Is there a complete gap above band 2 of a rectangular lattice with plane group pg?

An atom in the infinite continuum has H = −∇² + V with

V = 1.5 cos x − 0.8 sin x sin y + 0.8 sin 2x cos y.

The coordinates are the phases bᵢ·r of the cell's reciprocal basis, so ∇² = ∂x² + 2∂y², with energies in units of ħ²b₁²/2m. Reciprocal vectors G = (h, j) have integer entries, and |G|² = h² + 2j². Bound Δ = min E₃(k) − max E₂(k), over the whole Brillouin zone of the primitive cell.

Bounds are rounded outwards (lower ones down, upper ones up), and squared distances are rounded up. Percentages and bounds on Δ come from the printed numbers, unless marked “before rounding” or “by slope”.

Term by term V ≥ −(1.5×1 + 0.8×1 + 0.8×1) = −3.1, and subdividing the cell proves V ≥ v = −2.11. Treated as separate oscillators (uncertified), the wells give Δ ≈ 1.8.

well at (in units of π) | per primitive cell | V | curvatures κ | quanta √(2κ) | lowest level
(0.81, 0.17) | 2 | −2.11 | 1.68, 4.08 | 1.83, 2.86 | 0.24

Symmetry and time reversal leave 1/4 of the zone, a quadrilateral with corners Γ = (0, 0), X = (1/2, 0), Y = (0, 1/2) and S = (1/2, 1/2), where |k|² ≤ 3/4. Plane waves up to a cutoff give upper bounds. On the rest H(k) ≥ d(G) = (|G| − |k|max)² − 2.11. If every d exceeds 1.4, subtracting Σ V|G⟩⟨G|V/(d − 1.4) over them (Schur) gives a lower matrix, whose levels below 1.4 are lower bounds at every k. Where a coarse search puts the edges, the two matrices give:

G² up to | waves | least d | E₂ at Γ | E₃ at (1/2, 3/10)
4 | 11 | (√6 − 0.866)² − 2.11 ≈ 0.4 | ≤ 0.564, no lower bound | ≤ 0.885, no lower bound
11 | 27 | (√12 − 0.866)² − 2.11 ≈ 4.6 | [0.5361, 0.5453] | [0.8228, 0.8278]
22 | 51 | (√24 − 0.866)² − 2.11 ≈ 14.2 | [0.542448, 0.542471] | [0.82541, 0.82553]
44 | 101 | (√48 − 0.866)² − 2.11 ≈ 34.6 | [0.542457, 0.542458] | [0.825444, 0.825445]

With 101 waves, the symmetry points and corners show that Δ ≤ 1.085 − 0.542 = 0.543:

k | levels for V = 0 | lower bands, roughly | E₂ | E₃
Γ | 0, 1 (×2) | −0.77 | [0.542, 0.543] | [1.257, 1.258]
X | 1/4 (×2), 9/4 (×6) | −0.76 | [0.424, 0.425] | [1.256, 1.257]
Y | 1/2 (×2), 3/2 (×4) | −0.29 | [−0.294, −0.293] | [1.250, 1.251]
S | 3/4 (×4) | −0.28 | [−0.283, −0.282] | [1.084, 1.085]

In between, use that H(k) − |k|² is affine in k. Cut the domain into six cells and freeze the two lowest states of each centre. Their top Ritz value is at least E₂ and convex in k, so the corners prove E₂ ≤ 0.758:

corners | top Ritz value there
Γ, (0, 1/4), (1/4, 1/4) | 0.758, 0.310, 0.321
Γ, X, (1/4, 1/4) | 0.693, 0.541, 0.449
(0, 1/4), Y, (1/4, 1/4) | 0.271, −0.251, 0.294
(1/4, 1/4), Y, S | 0.285, −0.205, −0.189
(1/4, 1/4), X, (1/2, 1/4) | 0.355, 0.608, 0.300
(1/4, 1/4), (1/2, 1/4), S | 0.289, 0.268, −0.231

For E₃, cut the domain afresh, and in each cell add to the lower matrix a large multiple of the projector on the centre's two lowest states. That has rank two, so the least eigenvalue μ is still at most E₃. For any point c, μ − |k − c|² is concave in k, so its least value at the corners bounds the whole cell. With rounded entries this gives E₃ ≥ 0.702:

corners | μ there | c | squared distance to c | least difference
Γ, Y, (1/4, 1/4) | 0.916, 1.134, 0.850 | (0.17, 0.17) | 0.087, 0.247, 0.020 | 0.829
Γ, (1/4, 0), (1/4, 1/4) | 1.212, 1.216, 0.702 | (1/4, 1/4) | 0.188, 0.125, 0 | 0.702
(1/4, 0), (3/8, 1/8), (1/4, 1/4) | 1.183, 0.944, 0.742 | (1/4, 1/4) | 0.125, 0.047, 0 | 0.742
(1/4, 0), X, (3/8, 1/8) | 1.248, 1.250, 0.920 | (3/8, 1/8) | 0.047, 0.047, 0 | 0.920
(1/4, 1/4), Y, S | 0.833, 1.174, 1.001 | (0.26, 0.26) | 0.001, 0.183, 0.173 | 0.828
(1/4, 1/4), X, S | 0.848, 0.867, 0.921 | (0.5, 0.22) | 0.065, 0.097, 0.157 | 0.764

Conversely, E₂ ≥ 0.54245775 at Γ and E₃ ≤ 0.80788067 at about (0.500, 0.247), found by the bisection below, so Δ ≤ 0.26542292. The slack is the distance to that, as a share of its size. Now bisect the worst cell repeatedly, each half keeping its parent's bound if that is better. Here the corner values and distances aren't rounded. For comparison, the last column uses only that √(E + 2.11) has slope at most 1 in k, with at least as many cells.

cells | max E₂ ≤ | min E₃ ≥ | Δ ≥ | slack | time | Δ ≥, by slope
2 + 2 | 1.067 | 0.568 | −0.499 | 288% | 43 ms | −2.806
6 + 6 | 0.758 | 0.702 | −0.056 | 121% | 0.2 s | −1.367
24 + 24 | 0.5439 | 0.8006 | 0.2567 | 3.3% | 0.9 s | −0.445
100 + 100 | 0.54245776 | 0.80788061 | 0.26542285 | 2.6×10⁻⁵% | 3.9 s | 0.022

So 0.26542285 ≤ Δ ≤ 0.26542292, and the gap is complete. Before rounding, the cutoff's uncertainty in the two levels behind the upper bound makes up 19% of this interval. Discarding the cells whose bounds rule them out puts the maximum within 0.00013 of Γ and the minimum within 0.003 of (0.5, 0.247), up to symmetry, so the gap is indirect. The symmetry points and corners alone overestimate Δ by at least 1.084 − 0.543 − 0.2655 = 0.2755. The oscillator estimate is about 6.8 times the gap.

The same proof at other depths gives:

V scaled by | max E₂ | min E₃ | Δ
0.25 | [1.034, 1.035] | [0.795, 0.796] | [−0.240, −0.238]
0.5 | [0.903, 0.904] | [0.828, 0.829] | [−0.076, −0.074]
0.75 | [0.749, 0.750] | [0.837, 0.838] | [0.087, 0.089]
1 | [0.54245775, 0.54245776] | [0.80788061, 0.80788067] | [0.26542285, 0.26542292]

The gap opens between 0.5 and 0.75 times this depth.